A particle in a polyiamond of 15 triangles

·· ·· ▲A ▼B ▲C ·· ▲D
▼E ▲F ▼G ▲H ▼I ▲J ▼K
▲L ▼M ▲N ▼O ·· ·· ··

These equilateral triangles of side 1 are joined along their common edges. Bound the lowest eigenvalue λ₁ of the continuum −∇² with hard walls. How fast do the bounds converge?

Bounds are rounded outwards (lower ones down, upper ones up), and the tabulated levels μ are rounded down. Gaps and errors come from the printed numbers.

The area is 15√3/4, so Faber–Krahn gives λ₁ ≥ 2.797. Along the three lattice directions, chord lengths ℓ are at most (4, 3, 2) in F, G, H and I; (4, 2, 2) in J; (3, 2, 2) in A, B, C, M, N and O. Each chord costs at least π²/ℓ², |∇ψ|² is 2/3 of the three squared derivatives' sum, and no triangle, listed or not, has a smaller Σ1/ℓ² than the first, so λ₁ ≥ (2π²/3)(1/16 + 1/9 + 1/4) ≥ 2.787.

Crouzeix–Raviart functions are linear on each triangle and match only at edge midpoints. Their lowest level μ obeys μu = 16u − 4s, where s sums u over the other edges of an edge's two triangles. By Collatz–Wielandt, the largest s/u for any positive u on the 16 inner edges bounds μ from below:

edge | u | s | s/u ≤
AB | 29 | 66 + 24 = 90 | 3.104
AG | 66 | 29 + 87 + 93 = 209 | 3.167
BC | 24 | 29 + 46 = 75 | 3.125
CI | 46 | 24 + 78 + 44 = 146 | 3.174
DK | 6 | 16 | 2.667
EF | 49 | 87 + 68 = 155 | 3.164
FG | 87 | 66 + 49 + 68 + 93 = 276 | 3.173
FM | 68 | 49 + 87 + 36 + 44 = 216 | 3.177
GH | 93 | 66 + 87 + 78 + 65 = 296 | 3.183
HI | 78 | 46 + 93 + 65 + 44 = 248 | 3.180
HO | 65 | 93 + 78 + 35 = 206 | 3.170
IJ | 44 | 46 + 78 + 16 = 140 | 3.182
JK | 16 | 6 + 44 = 50 | 3.125
LM | 36 | 68 + 44 = 112 | 3.112
MN | 44 | 68 + 36 + 35 = 139 | 3.160
NO | 35 | 65 + 44 = 109 | 3.115

So μ ≥ 16 − 4×296/93 = 304/93, from GH. Liu's bound 1/λ₁ ≤ 1/μ + (0.1893h)² allows for what such functions miss on triangles of side h. With h = 1 it gives λ₁ ≥ 2.926. From above, take a continuous piecewise linear ψ with these values on the lattice with h = 1/2, where dots lie on the wall:

             ·   ·   ·       ·
           ·   8   8   ·   ·   ·
 ·   ·   ·  13  16  10   ·   0   ·
   ·   6  15  20  14   6   1   ·
     ·  12  18  14   ·   ·   ·
   ·   5  10   9   ·
 ·   ·   ·   ·   ·

With Σψ² = 2417 and Σψψ′ = 5445 over neighbouring pairs, λ₁ ≤ 32(7251 − 5445)/(7251 + 5445) ≤ 4.552. On finer meshes, the same two methods give:

h | edges | μ | lower | upper | gap/upper | time
1/2 | 77 | 3.8174 | 3.6911 | 4.5421 | 19% | 10 ms
1/4 | 334 | 3.9895 | 3.9541 | 4.2141 | 6.2% | 20 ms
1/8 | 1388 | 4.048198 | 4.03904 | 4.12070 | 2.0% | 40 ms
1/16 | 5656 | 4.06819 | 4.06587 | 4.09242 | 0.65% | 0.3 s (also bounding λ₂ to λ₅)

Given λ₂ ≥ 7.66 from the last mesh, Lehmann–Goerisch with 1733 quartic functions narrows this to 4.078897 ≤ λ₁ ≤ 4.078987.

Against λ₁ ≈ 4.07894, halving h divides the lower bound's error by 3.11, 3.13 and 3.05 in turn, and the upper bound's by 3.43, 3.24 and 3.10. The widest corner is 300°, where ψ grows as r^(3/5), so the factor should tend to 2^(6/5) = 2.30 rather than 4.